A rational local energy for a Morse-like well

(a) A particle on the line has H = −d²/dx² + V with V = (1/4)e^(−4x) − 4e^(−x) (ħ²/2m = 1). E₀ is its lowest energy. Bound E₀ by Barta's inequality, with a polynomial factor in the positive function, and by a trial state.
(b) As in (a), with V = (1/4)e^(−4x) − 6e^(−x).
(c) As in (a), with V = (1/4)e^(−4x) − 16e^(−x).

Bounds are rounded outwards (lower ones down, upper ones up). Gaps and percentages come from the rounded numbers as printed.

(a) Put y = e^(−x) > 0, so that y′ = −y and V = y⁴/4 − 4y.

If ψ > 0 and U = Hψ/ψ, the energy of any gψ is ∫ψ²(g′² + Ug²), so E₀ ≥ inf U.

Take ψ = φ = y^(5/3) e^(−4y/3). Then
  ψ′/φ = 4y/3 − 5/3
  ψ″/φ = 16y²/9 − 52y/9 + 25/9
  U = y⁴/4 − 16y²/9 + 16y/9 − 25/9
  U + 73/25 = y⁴/4 − 16y²/9 + 16y/9 + 32/225 = (y − 8/5)²(y²/4 + 4y/5 + 2/75) + (26/225)(y − 4/5)² ≥ 0
so E₀ ≥ −73/25 = −2.92.

Take ψ = (1 + 3y/2)φ with φ = y^(3/2) e^(−7y/4). Then
  ψ′/φ = 21y²/8 − 2y − 3/2
  ψ″/φ = 147y³/32 − 203y²/16 + 19y/8 + 9/4
  U = (3y⁵/8 + y⁴/4 − 147y³/32 + 107y²/16 − 51y/8 − 9/4)/(1 + 3y/2)
  (3y + 2)(U + 13/5) = 3y⁵/4 + y⁴/2 − 147y³/16 + 107y²/8 − 99y/20 + 7/10 = (y − 1/4)²[(3/4)y(y − 3/2)² + (25/8)(y − 671/400)² + 6559/51200] + 311y/5120 + 729/5120 ≥ 0
so E₀ ≥ −13/5 = −2.6.

Take ψ = (1 + 13y/20 + 11y²/10)φ with φ = y^(3/2) e^(−9y/4). Then
  ψ′/φ = 99y³/40 − 191y²/80 + 5y/8 − 3/2
  ψ″/φ = 891y⁴/160 − 5283y³/320 + 781y²/80 − 79y/16 + 9/4
  U = (11y⁶/40 + 13y⁵/80 − 851y⁴/160 + 775y³/64 − 989y²/80 + 15y/16 − 9/4)/(1 + 13y/20 + 11y²/10)
  (22y² + 13y + 20)(U + 19/8) = 11y⁶/2 + 13y⁵/4 − 851y⁴/8 + 3875y³/16 − 195y² + 397y/8 + 5/2 = y(y − 3/4)²[(11/2)y(y − 2)² + (67/2)(y − 3655/2144)² + 4527/137216] + (1515/512)(y − 7/8)² + 43y/2048 + 7685/32768 ≥ 0
so E₀ ≥ −19/8 = −2.375.

Upper bound. The mean energy of any trial state is at least E₀. Take ψ = φ = y^(13/6) e^(−2y), so that ψ′/φ = 2y − 13/6. Averaging over the normalized φ², ⟨yⁿ⁺¹⟩/⟨yⁿ⟩ = (3n + 13)/12, so ⟨y⟩ = 13/12, ⟨y²⟩ = 13/9 and ⟨y⁴⟩ = 2717/648. Then
  kinetic = ⟨4y² − 26y/3 + 169/36⟩ = 52/9 − 169/18 + 169/36 = 13/12
  potential = ⟨y⁴/4 − 4y⟩ = 2717/2592 − 13/3 = −8515/2592
and E₀ ≤ 13/12 − 8515/2592 = −5707/2592 < −2.201.

A more flexible state does better. Take ψ = (1 − y/5)φ with φ = y² e^(−3y/2), so that ψ′/φ = −3y²/10 + 21y/10 − 2. Averaging over the normalized φ², ⟨yⁿ⁺¹⟩/⟨yⁿ⟩ = (n + 4)/3, so ⟨y⟩ = 4/3, ⟨y²⟩ = 20/9, ⟨y³⟩ = 40/9, ⟨y⁴⟩ = 280/27, ⟨y⁵⟩ = 2240/81 and ⟨y⁶⟩ = 2240/27. Then
  norm = ⟨y²/25 − 2y/5 + 1⟩ = 4/45 − 8/15 + 1 = 5/9
  kinetic = ⟨9y⁴/100 − 63y³/50 + 561y²/100 − 42y/5 + 4⟩ = 14/15 − 28/5 + 187/15 − 56/5 + 4 = 3/5
  potential = ⟨y⁶/100 − y⁵/10 + y⁴/4 − 4y³/25 + 8y²/5 − 4y⟩ = 112/135 − 224/81 + 70/27 − 32/45 + 32/9 − 16/3 = −742/405
and E₀ ≤ (3/5 − 742/405)/(5/9) = −499/225 < −2.217.

So −2.375 ≤ E₀ ≤ −2.217, a gap of 7.1% of the binding energy. Numerically (uncertified) E₀ ≈ −2.2363. On the same scale the lower bounds −2.920, −2.600 and −2.375 miss it by 31%, 16% and 6.2%, and the upper bounds −2.201 and −2.217 by 1.6% and 0.86%.

(b) Put y = e^(−x) > 0, so that y′ = −y and V = y⁴/4 − 6y.

Take ψ = φ = y^(7/3) e^(−5y/3). Then
  ψ′/φ = 5y/3 − 7/3
  ψ″/φ = 25y²/9 − 85y/9 + 49/9
  U = y⁴/4 − 25y²/9 + 31y/9 − 49/9
  U + 29/5 = y⁴/4 − 25y²/9 + 31y/9 + 16/45 = (y − 2)²(y²/4 + y + 1/72) + (5/24)(y − 6/5)² ≥ 0
so E₀ ≥ −29/5 = −5.8.

Take ψ = (1 + 8y/5)φ with φ = y^(11/5) e^(−2y). Then
  ψ′/φ = 16y²/5 − 78y/25 − 11/5
  ψ″/φ = 32y³/5 − 492y²/25 + 698y/125 + 121/25
  U = (2y⁵/5 + y⁴/4 − 32y³/5 + 252y²/25 − 1448y/125 − 121/25)/(1 + 8y/5)
  (8y + 5)(U + 16/3) = 2y⁵ + 5y⁴/4 − 32y³ + 252y²/5 − 1144y/75 + 37/15 = (y − 2)²[(45/8)(y − 4/15)² + 2y³ + 29y²/8] + (y − 62/75)² + 1031/5625 ≥ 0
so E₀ ≥ −16/3 > −5.334.

Take ψ = (1 + y/5 + 23y²/20)φ with φ = y^(11/5) e^(−49y/20). Then
  ψ′/φ = 1127y³/400 − 217y²/50 + 181y/100 − 11/5
  ψ″/φ = 55223y⁴/8000 − 6321y³/250 + 1813y²/80 − 5591y/500 + 121/25
  U = (23y⁶/80 + y⁵/20 − 53223y⁴/8000 + 2298y³/125 − 1909y²/80 + 2591y/500 − 121/25)/(1 + y/5 + 23y²/20)
  (23y² + 4y + 20)(U + 49/10) = 23y⁶/4 + y⁵ − 53223y⁴/400 + 9192y³/25 − 7291y²/20 + 3081y/25 + 6/5 = y(y − 2)²[(y − 1)²(23y/4 + 55/2) + 8(y − 7/10)² + 157y/400 + 3/100] + (37/25)(y − 32/37)² + 86/925 ≥ 0
so E₀ ≥ −49/10 = −4.9.

Upper bound. Take ψ = φ = y³ e^(−9y/4), so that ψ′/φ = 9y/4 − 3. Averaging over the normalized φ², ⟨yⁿ⁺¹⟩/⟨yⁿ⟩ = 2(n + 6)/9, so ⟨y⟩ = 4/3, ⟨y²⟩ = 56/27 and ⟨y⁴⟩ = 1792/243. Then
  kinetic = ⟨81y²/16 − 27y/2 + 9⟩ = 21/2 − 18 + 9 = 3/2
  potential = ⟨y⁴/4 − 6y⟩ = 448/243 − 8 = −1496/243
and E₀ ≤ 3/2 − 1496/243 = −2263/486 < −4.656.

So −4.900 ≤ E₀ ≤ −4.656, a gap of 7.0% of the zero-point energy (3.48). Numerically (uncertified) E₀ ≈ −4.7014. On the same scale the lower bounds −5.800, −5.334 and −4.900 miss it by 32%, 18% and 5.7%, and the upper by 1.3%.

(c) Put y = e^(−x) > 0, so that y′ = −y and V = y⁴/4 − 16y.

Take ψ = φ = y⁵ e^(−2y). Then
  ψ′/φ = 2y − 5
  ψ″/φ = 4y² − 22y + 25
  U = y⁴/4 − 4y² + 6y − 25
  U + 51/2 = y⁴/4 − 4y² + 6y + 1/2 = (y − 7/3)²(y²/4 + 7y/6 + 1/12) + y/27 + 5/108 ≥ 0
so E₀ ≥ −51/2 = −25.5.

Take ψ = (1 + 8y/3)φ with φ = y^(14/3) e^(−7y/3). Then
  ψ′/φ = 56y²/9 − 115y/9 − 14/3
  ψ″/φ = 392y³/27 − 1925y²/27 + 1661y/27 + 196/9
  U = (2y⁵/3 + y⁴/4 − 392y³/27 + 773y²/27 − 2093y/27 − 196/9)/(1 + 8y/3)
  (8y + 3)(U + 74/3) = 2y⁵ + 3y⁴/4 − 392y³/9 + 773y²/9 − 317y/9 + 26/3 = (y − 29/12)²[(242/57)(y − 19/33)² + 2y³ + 469y²/76] + y²/64 + 43y/324 + 869/1944 ≥ 0
so E₀ ≥ −74/3 > −24.67.

Take ψ = (1 − y + 7y²/8)φ with φ = y^(19/4) e^(−3y). It is positive, as 7y²/8 − y + 1 = (7/8)(y − 4/7)² + 5/7. Then
  ψ′/φ = 21y³/8 − 285y²/32 + 35y/4 − 19/4
  ψ″/φ = 63y⁴/8 − 753y³/16 + 11055y²/128 − 1033y/16 + 361/16
  U = (7y⁶/32 − y⁵/4 − 61y⁴/8 + 529y³/16 − 9007y²/128 + 777y/16 − 361/16)/(1 − y + 7y²/8)
  (7y² − 8y + 8)(U + 377/16) = 7y⁶/4 − 2y⁵ − 61y⁴ + 529y³/2 − 398y² + 200y + 8 = y(y − 8/3)²[(y − 3/2)²(7y/4 + 145/12) + (1/2)(y − 97/48)² + 157/13824] + (170/81)(y − 482/255)² + 31072/61965 ≥ 0
so E₀ ≥ −377/16 > −23.57.

Upper bound. Take ψ = φ = y^(13/2) e^(−3y), so that ψ′/φ = 3y − 13/2. Averaging over the normalized φ², ⟨yⁿ⁺¹⟩/⟨yⁿ⟩ = (n + 13)/6, so ⟨y⟩ = 13/6, ⟨y²⟩ = 91/18 and ⟨y⁴⟩ = 910/27. Then
  kinetic = ⟨9y² − 39y + 169/4⟩ = 91/2 − 169/2 + 169/4 = 13/4
  potential = ⟨y⁴/4 − 16y⟩ = 455/54 − 104/3 = −1417/54
and E₀ ≤ 13/4 − 1417/54 = −2483/108 < −22.99.

So −23.57 ≤ E₀ ≤ −22.99, a gap of 8.1% of the zero-point energy (7.20). Numerically (uncertified) E₀ ≈ −23.043. On the same scale the lower bounds −25.50, −24.67 and −23.57 miss it by 34%, 23% and 7.3%, and the upper by 0.74%.